Casimir inequalities for the spin-½ Heisenberg diamond chain with bonds between its nodes

Each cell n ∈ ℤ has spins aₙ, bₙ and cₙ of length ½ (ħ = 1), and

H = Σₙ [2 (aₙ·bₙ + aₙ·cₙ + bₙ·aₙ₊₁ + cₙ·aₙ₊₁) + bₙ·cₙ + 4 aₙ·aₙ₊₁].

Bound the ground-state energy per cell, e, in exact rationals by adding angular momenta.

Bounds are rounded outwards (lower ones down, upper ones up), but a fraction's decimal after ≈ is rounded to the nearest. The gap and percentages come from the printed bounds.

Averaged over n, let x = ⟨aₙ·bₙ + aₙ·cₙ + bₙ·aₙ₊₁ + cₙ·aₙ₊₁⟩/4, y = ⟨bₙ·cₙ⟩ and z = ⟨aₙ·aₙ₊₁⟩, so that e = 8x + y + 4z. A block here is two groups of spins, with one coupling inside each and one between them. The pairs in a group of total length A add up to [A(A + 1) − Σs(s + 1)]/2, and groups of lengths A ≥ B have a scalar product in [−B(A + 1), AB]. A block's lowest level, averaged over its images under the lattice's symmetries, is a linear inequality on the means, and a linear program combines these.

Single bonds give x ≥ −3/4, y ≥ −3/4 and z ≥ −3/4, so e ≥ −6 − 3/4 − 3 = −39/4 = −9.75.

Blocks of three spins:
- (a₁ + b₁ + c₁)² ≥ 3/4 (spin ½ or more) puts its three pairs' sum at or above (3/4 − 3×3/4)/2, so 2x + y ≥ −3/4 (the last optimum had −9/4).
- (a₁ + b₁ + a₂)² ≥ 3/4 (spin ½ or more) puts its three pairs' sum at or above (3/4 − 3×3/4)/2, so 2x + z ≥ −3/4 (was −9/4).
- a₂·(a₁ + a₃) ≥ −½×(1 + 1), so z ≥ −1/2 (was −3/4).
Then e = (2x + y) + 3(2x + z) + z ≥ −3/4 − 9/4 − 1/2 = −7/2 = −3.5. An optimal point is x = −1/8, y = −1/2, z = −1/2. Such blocks of four, five or six gain nothing in x, y and z alone.

Bring in the uncoupled p = ⟨aₙ·bₙ₊₁ + aₙ·cₙ₊₁ + bₙ·aₙ₊₂ + cₙ·aₙ₊₂⟩/4 and q = ⟨aₙ·aₙ₊₂⟩, which must cancel in the end:
- With a₁ + b₁ + c₁ + a₃ of length 0, 1 or 2, 4 a₂·(a₁ + b₁ + c₁ + a₃) + a₁·b₁ + a₁·c₁ + a₁·a₃ + b₁·c₁ + b₁·a₃ + c₁·a₃ is at least 0 − 3/2 = −3/2, −4 − 1/2 = −9/2 or −6 + 3/2 = −9/2, so 10x + y + 8z + 2p + q ≥ −9/2.
- With a₁ + b₁ + c₁ of length ½ or 3/2, −3 a₃·(a₁ + b₁ + c₁) + a₁·b₁ + a₁·c₁ + b₁·c₁ is at least −3/4 − 3/4 = −3/2 or −9/4 + 3/4 = −3/2, so 2x + y − 6p − 3q ≥ −3/2.
Then e = (2/3)(2x + y) + (1/4)(10x + y + 8z + 2p + q) + (1/12)(2x + y − 6p − 3q) + 2(2x + z) ≥ −1/2 − 9/8 − 1/8 − 3/2 = −13/4 = −3.25. An optimal point is x = −1/4, y = −1/4, z = −1/4, p = 0, q = 1/4.

Bring in the uncoupled r = ⟨bₙ·cₙ₊₁ + cₙ·bₙ₊₁⟩/2 and t = ⟨bₙ·bₙ₊₁ + cₙ·cₙ₊₁⟩/2, which must cancel in the end:
- With a₁ + b₁ + c₁ + b₂ + a₃ of length ½, 3/2 or 5/2, 3 a₂·(a₁ + b₁ + c₁ + b₂ + a₃) + a₁·b₁ + a₁·c₁ + a₁·b₂ + a₁·a₃ + b₁·c₁ + b₁·b₂ + b₁·a₃ + c₁·b₂ + c₁·a₃ + b₂·a₃ is at least −9/4 − 3/2 = −15/4, −15/4 + 0 = −15/4 or −21/4 + 5/2 = −11/4, so 12x + y + 6z + 3p + q + r + t ≥ −15/4.
- With a₁ + b₁ + c₁ and b₂ + a₃ of lengths (½, 0), (½, 1), (3/2, 0) or (3/2, 1), −6 (b₂ + a₃)·(a₁ + b₁ + c₁) + 4 (a₁·b₁ + a₁·c₁ + b₁·c₁) + 3 b₂·a₃ is at least 0 − 3 − 9/4 = −21/4, −3 − 3 + 3/4 = −21/4, 0 + 3 − 9/4 = 3/4 or −9 + 3 + 3/4 = −21/4, so 11x + 4y − 18p − 6q − 6r − 6t ≥ −21/4.
- With a₁ + b₁ + c₁ and b₂ + c₂ + a₃ of lengths (½, ½), (½, 3/2), (3/2, ½) or (3/2, 3/2), −3 (a₁ + b₁ + c₁)·(b₂ + c₂ + a₃) + a₁·b₁ + a₁·c₁ + b₁·c₁ + 3 (b₂·c₂ + b₂·a₃ + c₂·a₃) is at least −3/4 − 3/4 − 9/4 = −15/4, −9/4 − 3/4 + 9/4 = −3/4, −9/4 + 3/4 − 9/4 = −15/4 or −27/4 + 3/4 + 9/4 = −15/4, so 8x + 4y − 12p − 3q − 6r − 6t ≥ −15/4.
Then e = (2/13)(10x + y + 8z + 2p + q) + (6/13)(12x + y + 6z + 3p + q + r + t) + (1/13)(2x + y − 6p − 3q) + (2/39)(11x + 4y − 18p − 6q − 6r − 6t) + (1/39)(8x + 4y − 12p − 3q − 6r − 6t) ≥ −9/13 − 45/26 − 3/26 − 7/26 − 5/52 = −151/52 ≈ −2.9038. An optimal point is x = −7/52, y = −7/52, z = −11/26, p = 23/208, q = 15/104, r = 41/208, t = −7/52.

All two-group blocks of up to six among seven consecutive spins (ordered a₁, b₁, c₁, a₂, …), with 9 unknowns, stay at −151/52. The uncoupled p, q, r and t were picked with hindsight, by trying subsets of the means in this program's certificate.

From above, take products of blocks in which two groups at full length are coupled to their least total spin. The projection theorem gives the moments, and a bond between blocks has their product. Periods of 1, 2 and 3 cells were searched.
- Single spins, repeated every two cells: point a₁, b₁, b₂ up and c₁, a₂, c₂ down. Then x = (4×1/4 − 4×1/4)/8 = 0, y = −1/4 and z = −1/4, so e ≤ −5/4 = −1.25.
- Pairs, repeated every two cells: couple a₁ with a₂ to a singlet, so that ⟨a₁·a₂⟩ = −3/4; likewise b₁ with c₁; likewise b₂ with c₂. Then x = 0, y = −3/4 and z = (−3/4 + 0)/2 = −3/8, so e ≤ −9/4 = −2.25.
- Up to four spins, repeated every two cells: couple c₁ + a₃ (spin 1) with a₂ + b₃ (spin 1) to a singlet, so that, for example, ⟨c₁·a₂⟩ = −1/2; couple b₂ with c₂ to a singlet, so that ⟨b₂·c₂⟩ = −3/4. Then x = (−2×1/2 + 6×0)/8 = −1/8, y = (0 − 3/4)/2 = −3/8 and z = (0 − 1/2)/2 = −1/4, so e ≤ −19/8 = −2.375.

Numerically, locally translation-invariant density matrices on 11 spins certify e ≥ −2.75001 (1 s for the best cluster tried), and a matrix-product state of bond dimension 32 certifies e ≤ −2.522 (1 s). The gap between the rational bounds −151/52 and −19/8 is 0.529, about 21% of |e| ≈ 2.522.

The matrix-product state has x = 0.000, y = −0.750, z = −0.443, p = 0.000, q = 0.182, r = 0.000 and t = 0.000 (uncertified). Its excess over −151/52, which includes its own error, is the sum of each inequality's slack times its multiplier:

inequality | slack | multiplier | product
10x + y + 8z + 2p + q ≥ −9/2 | 0.388 | 2/13 | 0.060
12x + y + 6z + 3p + q + r + t ≥ −15/4 | 0.524 | 6/13 | 0.242
2x + y − 6p − 3q ≥ −3/2 | 0.204 | 1/13 | 0.016
11x + 4y − 18p − 6q − 6r − 6t ≥ −21/4 | 1.158 | 2/39 | 0.059
8x + 4y − 12p − 3q − 6r − 6t ≥ −15/4 | 0.204 | 1/39 | 0.005

These products, from the rounded means, add up to 0.382.

With coupling J on the z bonds, e = 8x + y + Jz. Keep to coupled pairs. Other blocks then matter too:
- a₂·(b₁ + c₁ + b₂ + c₂) ≥ −½×(2 + 1), so x ≥ −3/8.

J | optimal x, y, z | e ≥
0 to 3 | −3/8, 0, 0 | −3
3 to 8 | −1/8, −1/2, −1/2 | −3/2 − (1/2)J